Quantum free energy of a crystal with the corner-linked octahedra structure at T = 1/8

An infinite crystal has lattice vectors (2, 0, 0), (0, 2, 0) and (0, 0, 2), with A of mass 4 at (0, 0, 0) and B of mass 1 at (1, 0, 0), (0, 1, 0), (0, 0, 1). Each pair along a unit vector n has energy ½κ(n·(u − u′))² in its displacements, with κ = 6 at distance 1 and κ = 1 at distance √2. With ħ and Boltzmann's constant 1, bound W, the excess of the quantum over the classical free energy per mode.

Bounds are rounded outwards (lower ones down, upper ones up), and the gaps between them come from the printed numbers.

W is the mean of g = T ln(sinh y/y), y = 4√x, over the eigenvalues x = ω² of D, the matrix of force constants with each row divided by the mass of its site. As a sum of T ln(1 + x/ν²) over Matsubara frequencies ν, g(x) has derivatives of alternating sign. Since (a − b)² ≤ 2a² + 2b² for each spring, x is at most twice the highest ω² of one atom with the rest clamped, so x ≤ 32.

Site A has six springs of 6 to mass 1, so its own block of D has eigenvalues 3, 3, 3 and it adds to tr D² 3×3² + 6×9 = 81.
Each of the three sites B has two springs of 6 to mass 4 and eight springs of 1 to mass 1, so its own block of D has eigenvalues 2, 2, 16 and it adds to tr D² 2×2² + 16² + 2×9 + 8×1 = 290.

For k = 0, 1, …, the moments mₖ = ⟨xᵏ⟩ begin 1, 23/4, 317/4, 5383/4, 95069/4, 1698983/4, 122312907/16, 553555151/4. The means of (32 − x)xᵏ begin 105/4, 419/4, 4761/4, 77187/4, 1343225/4, 95156917/16.

A Gauss, Radau or Lobatto rule replaces the spectrum by a few weighted nodes with the same moments up to order K, fixing none, one or both ends of x's range as nodes. The others are the roots of a polynomial that is orthogonal under the weight which vanishes at those ends. The rule integrates a Hermite interpolant of g, whose remainder has one sign, so rules with a node at 0 give lower bounds and the others upper bounds.
K = 1: Lobatto gives (105/128) g(0) + (23/128) g(32), so W ≥ 0.422.
   Gauss gives g(23/4), so W ≤ 0.830.
K = 2: Radau gives (739/1268) g(0) + (529/1268) g(317/23), so W ≥ 0.597.
   Radau gives 0.9372 g(419/105) + 0.06282 g(32) ≈ 0.6114 + 0.1477, so W ≤ 0.760.
K = 3: Lobatto gives 0.5322 g(0) + 0.4467 g(4761/419) + 0.02107 g(32) ≈ 0 + 0.5689 + 0.0496, so W ≥ 0.618.
   Gauss, from the roots of 739x² − 14241x + 23320, gives 0.7482 g(1.807) + 0.2518 g(17.46) ≈ 0.281 + 0.416, so W ≤ 0.697.
K = 4: Radau, from the roots of 2915x² − 60022x + 145023, gives 0.2131 g(0) + 0.5502 g(2.796) + 0.2367 g(17.79) ≈ 0 + 0.2816 + 0.3951, so W ≥ 0.676.
   Radau, from the roots of 40543x² − 763722x + 1209279, gives 0.7407 g(1.745) + 0.2576 g(17.09) + 0.001690 g(32) ≈ 0.271 + 0.420 + 0.004, so W ≤ 0.695.
K = 5: Lobatto, from the roots of 1209279x² − 24415496x + 54657657, gives 0.1810 g(0) + 0.57706 g(2.5643) + 0.24152 g(17.626) + 0.0004117 g(32) ≈ 0 + 0.27808 + 0.40090 + 0.00097, so W ≥ 0.679.
   Gauss, from the roots of 123641x³ − 3400296x² + 22616751x − 26962736, gives 0.68984 g(1.5205) + 0.08833 g(7.957) + 0.22183 g(18.024) ≈ 0.2279 + 0.0902 + 0.3731, so W ≤ 0.692.

Gaps are relative to the last row's midpoint, W ≈ 0.687, and some odd K are skipped.
K | W ≥ | W ≤ | gap/W
6 | 0.6836 | 0.6903 | 0.98%
7 | 0.6839 | 0.6875 | 0.52%
8 | 0.6856 | 0.6873 | 0.25%
10 | 0.68638 | 0.68703 | 0.095%
12 | 0.68655 | 0.68678 | 0.033%
These rules and 12 exact moments took 1 s. The Wigner–Kirkwood series begins 23/12 − 634/45 + 98432/405 − 24337664/4725 ≈ −4920, with growing terms. Over a range of T, K = 8 gives:
T | W ≥ | W ≤
1/2 | 0.364946 | 0.364947
1/4 | 0.53260 | 0.53272
1/8 | 0.6856 | 0.6873
1/16 | 0.8012 | 0.8066
1/32 | 0.8787 | 0.8878

Doubling the mass of every B changes the moments to 1, 13/4, 95/4, 3461/16, 16603/8, …, and K = 12 then gives 0.47916 ≤ W′ ≤ 0.47922. The reduced isotopic partition-function ratio r per B has ln r = 4(W − W′)/T, so 6.6345 ≤ ln r ≤ 6.6439, where Bigeleisen and Mayer's first-order formula gives 26.7.